Weighted Anderson clusters for the spin-(1, ½, ½, ½, ½, 1) Heisenberg para-phenylene chain

Each cell n ∈ ℤ has spins aₙ, bₙ, cₙ, dₙ, fₙ and gₙ of lengths 1, ½, ½, ½, ½ and 1 (ħ = 1), and

H = Σₙ [aₙ·bₙ + aₙ·cₙ + bₙ·dₙ + cₙ·fₙ + dₙ·gₙ + fₙ·gₙ + gₙ·aₙ₊₁].

Bound the ground-state energy per cell, e, by sharing each coupling among its copies in a finite cluster, equally and then optimally.

Gaps and percentage ranges come from the printed, rounded bounds, and the ranges are rounded outwards (lower ends down, upper ends up).

If the translates of K add up to H, then e is at least K's lowest level. All bounds are verified and rounded outwards. On the consecutive sites a₁, b₁, c₁, d₁, f₁, g₁, a₂ (written a₁…a₂), equal shares give

K = a₁·b₁ + a₁·c₁ + b₁·d₁ + c₁·f₁ + d₁·g₁ + f₁·g₁ + g₁·a₂.

The lowest sectors of K begin at −4.687 for total spin 0 (13 multiplets), −5.3171 for 1 (30), −4.033 for 2 (29) and −2.067 for 3 (17). So e ≥ −5.318.

On a₁…b₂, equal shares give

K = (1/2) (a₁·b₁ + a₂·b₂) + a₁·c₁ + b₁·d₁ + c₁·f₁ + d₁·g₁ + f₁·g₁ + g₁·a₂.

The lowest sectors of K begin at −5.322 for total spin ½ (43 multiplets), −4.825 for 3/2 (59), −3.783 for 5/2 (46) and −1.942 for 7/2 (23). So e ≥ −5.322.

The lowest multiplet has ⟨a₁·b₁⟩ = −0.71 and ⟨a₂·b₂⟩ = −0.89. To first order, moving part of a positive coupling to a copy with a higher mean raises the level. Optimizing and rounding gives

K = 0.75 a₁·b₁ + 0.25 a₂·b₂ + a₁·c₁ + b₁·d₁ + c₁·f₁ + d₁·g₁ + f₁·g₁ + g₁·a₂.

The lowest sectors of K begin at −5.2973 for total spin ½, −5.032 for 3/2, −3.861 for 5/2 and −1.964 for 7/2. So e ≥ −5.298.

Matrix-product states of bond dimension χ give e ≤ −4.600 (χ = 2), −4.926 (χ = 4), −5.015 (χ = 8), −5.025 (χ = 16) and −5.026 (χ = 32 to 48). For 11 of the 22 clusters tried, picked by their results, the table has the lower bound with equal shares, that level's total spin, and the bound with optimized shares. A gap is the distance to −5.026 as a fraction of |e| ≈ 5.026.

cluster | spins | states | equal shares | total spin | gap | optimized | gap | time
a₁…a₂ | 7 | 432 | −5.318 | 1 | 5.8% | −5.318 | 5.8% | 0.02 s
b₁…c₂ | 8 | 576 | −5.252 | 1 | 4.5% | −5.252 | 4.5% | 0.02 s
c₁…d₂ | 8 | 576 | −5.455 | 0 | 8.5% | −5.455 | 8.5% | 0.02 s
d₁…f₂ | 8 | 576 | −5.252 | 1 | 4.5% | −5.252 | 4.5% | 0.02 s
a₁…b₂ | 8 | 864 | −5.322 | ½ | 5.9% | −5.298 | 5.4% | 0.04 s
f₁…g₂ | 8 | 864 | −5.322 | ½ | 5.9% | −5.298 | 5.4% | 0.04 s
g₁…a₃ | 8 | 1296 | −5.204 | 0 | 3.5% | −5.204 | 3.5% | 0.02 s
f₁…a₃ | 9 | 2592 | −5.274 | ½ | 4.9% | −5.168 | 2.8% | 0.07 s
b₁…f₂ | 10 | 2304 | −5.158 | 0 | 2.6% | −5.158 | 2.6% | 0.03 s
d₁…a₃ | 10 | 5184 | −5.190 | 1 | 3.3% | −5.107 | 1.6% | 0.07 s
a₁…f₂ | 11 | 6912 | −5.223 | 1 | 3.9% | −5.094 | 1.4% | 0.1 s

So −5.094 ≤ e ≤ −5.026. The lower bound comes from the row a₁…f₂, whose shares are listed below. The cluster c₁…d₂, which cuts a₁·c₁, b₁·d₁ on the left and c₂·f₂, d₂·g₂ on the right, leaves an optimized gap of 0.429, which is 2.4 times the 0.178 of g₁…a₃, which cuts d₁·g₁, f₁·g₁ on the left and a₃·b₃, a₃·c₃ on the right. On f₁…a₃ optimizing gains 0.106. With the rest kept equal, reweighting fₙ·gₙ alone recovers 99% of the unrounded gain; gₙ·aₙ₊₁ alone, 15% (separate gains need not add up).

On a₁…f₂, the rounded shares below, listed from left to right, prove e ≥ −5.094. At the optimum, some state of the lowest level gives all copies of a term one mean. The means are uncertified.

term | copies' means at equal shares | new shares | common mean at the optimum | trial state
aₙ·bₙ | −0.91, −0.60 | 0.19, 0.81 | −0.740 | −0.723
aₙ·cₙ | −0.91, −0.60 | 0.19, 0.81 | −0.740 | −0.723
bₙ·dₙ | −0.25, −0.53 | 0.63, 0.37 | −0.391 | −0.389
cₙ·fₙ | −0.25, −0.53 | 0.63, 0.37 | −0.391 | −0.389
dₙ·gₙ | −0.76 | 1 | −0.740 | −0.723
fₙ·gₙ | −0.76 | 1 | −0.740 | −0.723
gₙ·aₙ₊₁ | −1.42 | 1 | −1.351 | −1.356

The classical energy is −3.5, so fluctuations deepen it by 43.6 to 45.6%. Linear spin-wave theory gives −4.9044, above [−5.094, −5.026].

With coupling J on gₙ·aₙ₊₁, the cluster a₁…b₂ has these rounded best shares. The upper bounds use χ ≤ 16.

J | equal-share bound | shares of aₙ·bₙ | e ≥ | e ≤
0.25 | −4.371 | 1, 0 | −4.330 | −4.272
0.5 | −4.636 | 1, 0 | −4.600 | −4.432
1.5 | −6.098 | 0.65, 0.35 | −6.090 | −5.740
2 | −6.931 | 0.55, 0.45 | −6.930 | −6.512